Two qubits with ZZ coupling, and one mode with transverse coupling

With Pauli matrices X, Y, Z and an untruncated oscillator a, in units of a's quantum,
H = Z₁ + Z₂ − 0.25Z₁Z₂ + a†a + (0.8X₁ + 0.4X₂)(a + a†).
Bound the ground energy E from below, by sums of squares and by constraints on the ground state's moments.

Bounds are rounded outwards (lower ones down, upper ones up). Gaps and percentages come from the printed numbers, unless stated otherwise.

H is real and commutes with Z₁Z₂(−1)^(a†a). A Ritz state with up to 12 quanta gives E ≤ −2.57123060, which is S ≈ 0.321 below the uncoupled level at −2.250. Dropping the square A†A with A = 0.8X₁ + 0.4X₂ + a leaves −0.8 + Z₁ + Z₂ − 0.64X₁X₂ − 0.25Z₁Z₂, so E ≥ −3.1500, a gap of 1.8 S.

Any other squares A†A may be dropped too, if what remains acts on the qubits alone. Letting A combine a, a† and qubit operators of the same symmetry gives −2.6137, closing 93% of that gap. Further terms in A, the best pair first, with the runners-up in brackets:
X₁X₂a and X₁X₂a†: −2.5724, 99.8% closed (in their place, the pair with Z₁a would reach about −2.5792 and that with Z₁Z₂a −2.5814).

Pruned and rounded, such a certificate is H = R + Σ Qᵢⱼvᵢ†vⱼ, with Q positive semidefinite and given by its lower triangle:
v = (X₁, X₂, iY₂, X₁Z₂, iY₁Z₂, Z₁X₂, a, a†, X₁X₂a, X₁X₂a†),
Q = [0.325; 0.387, 0.615; −0.026, −0.073, 0.016; 0.288, 0.53, −0.075, 0.489; −0.066, −0.187, 0.036, −0.193, 0.094; 0.27, 0.445, −0.056, 0.392, −0.143, 0.327; 0.359, 0.257, 0.021, 0.104, 0.054, 0.159, 0.609; −0.163, −0.223, 0.021, −0.18, 0.054, −0.159, −0.149, 0.089; 0.183, 0.302, −0.038, 0.265, −0.097, 0.22, 0.108, −0.108, 0.151; 0.183, 0.302, −0.038, 0.265, −0.097, 0.22, 0.108, −0.108, 0.149, 0.151].
Expanding reproduces H's terms with oscillators, for example:
X₁a: 0.359 − 0.163 + 0.302 + 0.302 = 0.8
X₂a: 0.183 + 0.183 + 0.257 − 0.223 = 0.4
a†a: 0.609 + 0.089 + 0.151 + 0.151 = 1
iY₁a: 0.22 − 0.22 = 0
iY₂a: −0.021 + 0.021 + 0.265 − 0.265 = 0
X₁Z₂a: 0.038 + 0.038 + 0.104 − 0.18 = 0
iY₁Z₂a: −0.054 + 0.054 = 0
Z₁X₂a: 0.159 − 0.159 = 0
iZ₁Y₂a: 0.097 − 0.097 = 0
a²: −0.149 + 0.149 = 0
What remains is R = −2.106 − 0.276Z₁ + 0.278Z₂ − 0.408X₁X₂ − 0.41Y₁Y₂ − 0.494Z₁Z₂, whose lowest eigenvalue gives E ≥ −2.603. This short version closes 95% of the first gap.

Allowing every A that is linear in the oscillator is the same as minimizing ⟨H⟩ over moments of degree 2 with all ⟨A†A⟩ ≥ 0, and gives −2.571245. An eigenstate also has ⟨[H, O]⟩ = 0, which that optimum violates. Of the most violated cases, these four gain most, with shares from unrounded bounds:
[H, X₁X₂a²] = −0.8X₁a − 1.6X₂a − 2X₁X₂a² + 2i(X₁Y₂a² + Y₁X₂a²) has the mean −0.0023. Imposed alone, it closes 3.2% of what is left.
[H, X₁Z₂a] = −0.8Z₂ − 0.4iX₁Y₂ − 0.5iY₁a − X₁Z₂a + 2iY₁Z₂a − 0.8i(X₁Y₂a² + X₁Y₂a†a) has the mean 4.8e-4. Imposed alone, it closes under 1% of what is left.
[H, Z₁X₂a] = −0.4Z₁ − 0.8iY₁X₂ − 0.5iY₂a − Z₁X₂a + 2iZ₁Y₂a − 1.6i(Y₁X₂a² + Y₁X₂a†a) has the mean 4.7e-4. Imposed alone, it closes under 1% of what is left.
[H, iY₂a] = −0.4Z₂ − 0.8iX₁Y₂ + 2X₂a − iY₂a − 0.5Z₁X₂a − 0.8(Z₂a² + Z₂a†a) has the mean −4.6e-4. Imposed alone, it closes under 1% of what is left.
A ground state has ⟨O†[H, O]⟩ ≥ 0 as well, since O cannot lower its energy. One case limits the fourth moment:
O = a²: ⟨1.6X₁a†²a + 0.8X₂a†²a + 2a†²a²⟩ ≤ 0.

In the table O runs over the products whose commutator fits the degree, and ⟨Oᵢ†[H, Oⱼ]⟩ is a positive matrix.
constraints | moments | lower bound | gap/S | time
degree 2: squares | 27 | −2.571245 | 4.5e-5 | 9 ms
and [H, O] | 27 | −2.5712343 | 1.2e-5 | 10 ms
and O†[H, O] | 27 | −2.5712343 | 1.2e-5 | 30 ms
degree 4: squares alone | 65 | −2.571245 | 4.5e-5 | 20 ms
and O†[H, O] for O = a² | 65 | −2.5712372 | 2.1e-5 | 20 ms
and [H, O] | 65 | −2.5712325 | 5.9e-6 | 20 ms
and O†[H, O] | 65 | −2.57123066* | 1.9e-7 | 70 ms
*Proved, but the solver was too inaccurate to tell whether these constraints give more.
Squares of degree 4 alone gain nothing, as their quartic terms cannot cancel. The solver's residuals are bounded with the ground state's ‖aᵏψ‖ ≤ 1.2ᵏ, which follows from taking those powers for O. Maximizing ⟨H⟩ under the last row's constraints gives E ≤ −2.5712305 with no trial state.

With ⟨H⟩ held below the Ritz bound, the sixth row encloses these moments of the equal mixture of ground states:
moment | first row's optimum (uncertified) | proved
⟨Z₁⟩ | −0.809 | [−0.8096, −0.8094]
⟨Z₂⟩ | −0.917 | [−0.9175, −0.9173]
⟨Z₁Z₂⟩ | 0.766 | [0.7663, 0.7664]
⟨X₁a⟩ | −0.437 | [−0.4364, −0.4363]
⟨X₂a⟩ | −0.305 | [−0.3053, −0.3051]
⟨a²⟩ | 0.471 | [0.4711, 0.4712]
⟨a†a⟩ | 0.290 | [0.2895, 0.2897]